A quantum dot of 22 unit cubes in four layers

Layer 1:
· · · · ·
· · · A ·
B C D E ·
F G · · ·
· H · · ·

Layer 2:
· · · I ·
· · · J ·
K L M N ·
O · · · ·
· · · · ·

Layer 3:
· · · P ·
· · · Q R
S · T U ·
· · · · ·
· · · · ·

Layer 4:
· · · · ·
· · · · ·
· · · V ·
· · · · ·
· · · · ·

Layers are stacked along z, with x to the right and y up the page. Bound the lowest eigenvalue λ of the continuum −∇² in the union of A to V, with ψ = 0 on its surface. Is the seven-point finite-difference eigenvalue a bound here?

Bounds are rounded outwards (lower ones down, upper ones up). Gaps come from the printed bounds.

Enlarging the dot lowers λ, so the enclosing 5×5×4 box gives λ ≥ π²(1/25 + 1/25 + 1/16) ≥ 1.406. The ball of the same volume 22, with a radius just under 1.7383, lies lower too (Faber–Krahn), so λ ≥ π²/1.7383² ≥ 3.266. Along a wall-to-wall chord of length ℓ, the kinetic energy is at least π²/ℓ² per unit probability. Summed over the axis-parallel chords through a point, 1/ℓ² is 1/16 + 1/16 + 1/9 = 17/72 in N; 1/16 + 1/16 + 1/4 = 3/8 in E; 1/16 + 1/9 + 1/4 = 61/144 in B, C, K and U; 1/9 + 1/9 + 1/4 = 17/36 in Q; 1/4 + 1/4 + 1/4 = 3/4 in F; 1/16 + 1/9 + 1 = 169/144 in D and M; and no less in A, G, H, I, J, L, O, P, R, S, T and V. So λ ≥ 17π²/72 ≥ 2.330.

A plane section, which costs at least its own lowest level (certified separately), can replace two of the chords. Each cube then pays for its section and for the chord normal to it.

normal | sections and their lower bounds | a cheapest cube | λ ≥
x | AEIJNPQUV 2.67; BFKOS 4.69; CGHL 9.35; DMT 10.96; R 19.73 | E: 2.67 + π²/16 | 3.28
y | BCDEKLMNSTUV 2.50; AJQR 9.35; FGO 9.58; IP 12.33; H 19.73 | C: 2.50 + π²/9 | 3.59
z | ABCDEFGH 4.47; PQRTU 7.68; IJKLMNO 9.07; S, V 19.73 | E: 4.47 + π²/16 | 5.08

The inscribed 4×1×2 box BCDEKLMN gives λ ≤ 21π²/16 ≤ 12.96. A better trial state mixes the normalized ground states of four boxes, each extended by zero: u₁ on BCDEKLMN (4×1×2, level 12.96), u₂ on AEJNQU (1×2×3, level 13.44), u₃ on DEMNTU (2×1×3, level 13.44) and u₄ on ENUV (1×1×4, level 20.36). Where they overlap, (∫uᵢuⱼ, ∫∇uᵢ·∇uⱼ) is (0.116, 0.489) for u₁u₂; (0.486, 5.64) for u₁u₃; (0.145, 1.60) for u₁u₄; (0.360, 2.18) for u₂u₃; (0.535, 6.92) for u₂u₄ and u₃u₄. These are rounded to the safe side, and ψ = 4u₁ + 10u₂ + 9u₃ − 2u₄ has ∫ψ² ≥ 267.092 and ∫|∇ψ|² ≤ 3007.52, so λ ≤ 11.27.

Hersch's method gives each shared face its own number p, and adds p∫ψ² over that face to the energy on one side and −p∫ψ² on the other, which changes nothing in total. Each cube then separates into intervals with these Robin coefficients at their ends (∞ at walls), and λ is at least the lowest cube's level. The table gives each interval's two coefficients and its ground state, with rounded constants and coordinates measured within the cube, and adds up the exact levels, each rounded down.

cube | x ends: ground state | y | z | level ≥
A | (∞, ∞): sin(πx) | (−1.3, ∞): sinh(0.978(1−y)) | (∞, −0.9): sin(0.542z) | 9.86 − 0.96 + 0.29 = 9.19
B | (∞, 0.2): sin(1.69x) | (0.4, ∞): sin(1.79(1−y)) | (∞, 0.4): sin(1.79z) | 2.85 + 3.20 + 3.20 = 9.25
C | (−0.2, 1.4): sin(0.805(1−x) + 0.52) | (1.4, ∞): sin(2.15(1−y)) | (∞, 0.8): sin(1.96z) | 0.64 + 4.61 + 3.83 = 9.08
D | (−1.4, −0.9): cosh(1.72(1−x) − 0.58) | (∞, ∞): sin(πy) | (∞, −0.1): sin(1.50z) | −2.96 + 9.86 + 2.26 = 9.16
E | (0.9, ∞): sin(1.99(1−x)) | (∞, 1.3): sin(2.12y) | (∞, −0.7): sin(0.921z) | 3.97 + 4.49 + 0.84 = 9.30
F | (∞, 0.6): sin(1.88x) | (∞, −0.4): sin(1.26y) | (∞, 1): sin(2.03z) | 3.53 + 1.59 + 4.11 = 9.23
G | (−0.6, ∞): sin(1.05(1−x)) | (3.2, −1.4): sinh(1.32y + 0.44) | (∞, ∞): sin(πz) | 1.10 − 1.75 + 9.86 = 9.21
H | (∞, ∞): sin(πx) | (∞, −3.2): sinh(3.19y) | (∞, ∞): sin(πz) | 9.86 − 10.18 + 9.86 = 9.54
I | (∞, ∞): sin(πx) | (−1.9, ∞): sinh(1.80(1−y)) | (∞, 0): sin(πz/2) | 9.86 − 3.24 + 2.46 = 9.08
J | (∞, ∞): sin(πx) | (−1.1, 1.9): sinh(1.02(1−y) + 0.60) | (0.9, −0.3): sin(0.524z + 0.53) | 9.86 − 1.04 + 0.27 = 9.09
K | (∞, 0.9): sin(1.99x) | (1.2, ∞): sin(2.09(1−y)) | (−0.4, 3.2): sin(0.875(1−z) + 0.27) | 3.97 + 4.37 + 0.76 = 9.10
L | (−0.9, 0.2): cosh(1.06(1−x) + 0.19) | (∞, ∞): sin(πy) | (−0.8, ∞): sin(0.759(1−z)) | −1.13 + 9.86 + 0.57 = 9.30
M | (−0.2, −0.9): cosh(1.18x − 0.17) | (∞, ∞): sin(πy) | (0.1, 0.8): cos(0.863z − 0.12) | −1.39 + 9.86 + 0.74 = 9.21
N | (0.9, ∞): sin(1.99(1−x)) | (∞, 1.1): sin(2.06y) | (0.7, 0.3): cos(0.945z − 0.64) | 3.97 + 4.24 + 0.89 = 9.10
O | (∞, ∞): sin(πx) | (∞, −1.2): sinh(0.790y) | (−1, ∞): (1−z) | 9.86 − 0.63 = 9.23
P | (∞, ∞): sin(πx) | (−1.9, ∞): sinh(1.80(1−y)) | (0, ∞): cos(πz/2) | 9.86 − 3.24 + 2.46 = 9.08
Q | (∞, 3.2): sin(2.48x) | (−0.6, 1.9): sin(0.334(1−y) + 0.17) | (0.3, ∞): sin(1.74(1−z)) | 6.15 + 0.11 + 3.03 = 9.29
R | (−3.2, ∞): sinh(3.19(1−x)) | (∞, ∞): sin(πy) | (∞, ∞): sin(πz) | −10.18 + 9.86 + 9.86 = 9.54
S | (∞, ∞): sin(πx) | (∞, ∞): sin(πy) | (−3.2, ∞): sinh(3.19(1−z)) | 9.86 + 9.86 − 10.18 = 9.54
T | (∞, −1.4): sinh(1.14x) | (∞, ∞): sin(πy) | (−0.8, ∞): sin(0.759(1−z)) | −1.31 + 9.86 + 0.57 = 9.12
U | (1.4, ∞): sin(2.15(1−x)) | (∞, 0.6): sin(1.88y) | (−0.3, 3.2): sin(0.977(1−z) + 0.30) | 4.61 + 3.53 + 0.95 = 9.09
V | (∞, ∞): sin(πx) | (∞, ∞): sin(πy) | (−3.2, ∞): sinh(3.19(1−z)) | 9.86 + 9.86 − 10.18 = 9.54

Hence λ ≥ 9.08, set by C, I and P, which beats the planes' 5.08. Subdividing tightens this. Each row below uses the optimal p on its grid for the lower bound, and Rayleigh–Ritz with piecewise triquadratic functions for the upper one. Graded parts grow as 1:3:5 from both ends.

parts per side | numbers p | functions | lower | upper | gap/upper | time
1 | 30 | 61 | 9.19 | 10.44 | 12% | 10 ms
2 equal | 384 | 891 | 9.49 | 10.22 | 7.1% | 50 ms
4 equal | 3648 | 9079 | 9.78 | 10.14 | 3.6% | 0.8 s
4 graded | 3648 | 9079 | 9.87 | 10.12 | 2.5% | 0.7 s
6 graded | 12960 | 33011 | 9.97 | 10.10 | 1.3% | 6.0 s

On a box, the seven-point Laplacian always underestimates λ. On this region it gives, in floating point:

spacing | inner points | eigenvalue | verdict
1/2 | 61 | 9.68 | too low
1/3 | 314 | 10.12 | too high
1/4 | 891 | 10.21 | too high
1/6 | 3545 | 10.21 | too high
1/8 | 9079 | 10.19 | too high

It errs on both sides, so it is no bound of either kind.